Three spin-½ fermions in a triple well, in one dimension

Three spin-½ fermions (ħ = m = 1) move in the continuum on the whole line, in the potential v(x) = −4 exp(−(x + 3)²) − 4.5 exp(−x²) − 4 exp(−(x − 3)²). They have the Gaussian repulsion w(r) = 4 exp(−r²). E is the lowest doublet, and E′ the lowest quartet.

Bounds, including those on v, orbital energies and Onsager's cost, are rounded outwards (lower ones down, upper ones up). Gaps come from the printed numbers.

Cutting the line at ±7 with Neumann conditions can only lower E, and v ≥ −0.001 outside. With one, two or three particles out there, their repulsion dropped and the rest bounded as below, the energy is at least −5.967 − 0.001 = −5.968, −3.208 − 2 × 0.001 = −3.210 or −3 × 0.001 = −0.003. So a lower bound for |x| < 7 holds on the whole line, up to −5.968.

Inside the cuts, orbitals 1 to 5 have energies of at least −3.208, −2.787, −2.781, −1.234, −0.850. Dropping w gives E ≥ −2 × 3.208 − 2.787 = −9.203.

Onsager: w is positive definite, so the three particles with countercharges 0.7, 0.8 and 0.7 at −3, 0 and 3 have energy ≥ 0, self-terms included. In place of their repulsion, v gains 0.7w(|x + 3|) + 0.8w(|x|) + 0.7w(|x − 3|), at a cost of ½(3 + 0.7² + 0.8² + 0.7²)w(0) + 1.12w(3) + 0.49w(6) ≤ 9.241. The new levels inside the cuts give E ≥ −2 × 0.765 − 0.628 − 9.241 = −11.399, worse than dropping w.

A preliminary trial state gives E ≤ −8.71. Bazley's inequality w ≥ P[P(w + c)⁻¹P]⁻¹P − c holds for any projection P and shift c > 0. If P keeps the orbital products with energy under the cutoff −8.71 + 3c, all others stay at or above −8.71, and a finite matrix gives the bound. Projected singly, the pairs in the orbitals (1,1,2), even or odd under exchange, would trade means for harmonic means:
pair | number | ⟨w⟩ | 1/⟨1/(w + 0.5)⟩ − 0.5
(1,1) even | 1 | 2.835 | 2.061
(1,2) odd | 1.5 | 0.049 − 0.014 ≈ 0.035 | 0.019
(1,2) even | 0.5 | 0.049 + 0.014 ≈ 0.063 | 0.023
First order is about −9.203 + 2.835 + 1.5 × 0.035 + 0.5 × 0.063 ≈ −6.284. The cutoff −7.21 keeps 14 doublets and gives −8.737. That matrix's lowest state has the opposite parity to the best trial state, whose main configurations in the first eight orbitals have these uncertified weights.
orbitals | energy | in the best trial state
(1,2,3) | −3.208 − 2.787 − 2.781 = −8.776 | 0.9697
(1,1,2) | −2 × 3.208 − 2.787 = −9.203 | 0.0180
(2,3,3) | −2.787 − 2 × 2.781 = −8.349 | 0.0081
(1,3,4) | −3.208 − 2.781 − 1.234 = −7.223 | 0.0019
(1,2,5) | −3.208 − 2.787 − 0.850 = −6.845 | 0.0006
(2,3,5) | −2.787 − 2.781 − 0.850 = −6.418 | 0.0005
(2,4,4) | −2.787 − 2 × 1.234 = −5.255 | 0.0002
all others | – | 0.0010

Rayleigh–Ritz with walls at ±7 gives upper bounds, and gaps are relative to w's effect, 0.484.
c | cutoff | Neumann states | lower | upper | gap | time
0.5 | −7.21 | 14 | −8.737 | −8.708 | 6.0% | 0.14 s
1 | −5.71 | 46 | −8.727 | −8.713 | 2.9% | 0.17 s
2 | −2.71 | 226 | −8.7199 | −8.7185 | 0.29% | 0.15 s
3 | 0.29 | 601 | −8.71918 | −8.71878 | 0.083% | 0.55 s
So −8.71918 ≤ E ≤ −8.71878. The trial state has ⟨Σw⟩ ≈ 0.0512 and largest natural occupations 1.055, 1.000, 0.944, 0.001, with 1.00, 1.00 and 1.00 particles nearest to x = −3, 0 and 3.

The same method encloses the other state.
state | bound without w (inside the cuts) | main orbitals and weight | lower | upper | minus E
lowest quartet | −8.776 | (1,2,3), over 99% | −8.7179048 | −8.7178968 | [0.0008752, 0.0012832]

Other repulsions give:
w | E | E′ − E (≥ 0 by Lieb–Mattis)
0.4 exp(−r²) | [−8.92053, −8.92030] | [0.15172, 0.15197]
exp(−r²) | [−8.76926, −8.76921] | [0.01023, 0.01032]
2 exp(−r²) | [−8.74749, −8.74738] | [0.00317, 0.00337]
6 exp(−r²) | [−8.69575, −8.69494] | [0, 0.00102]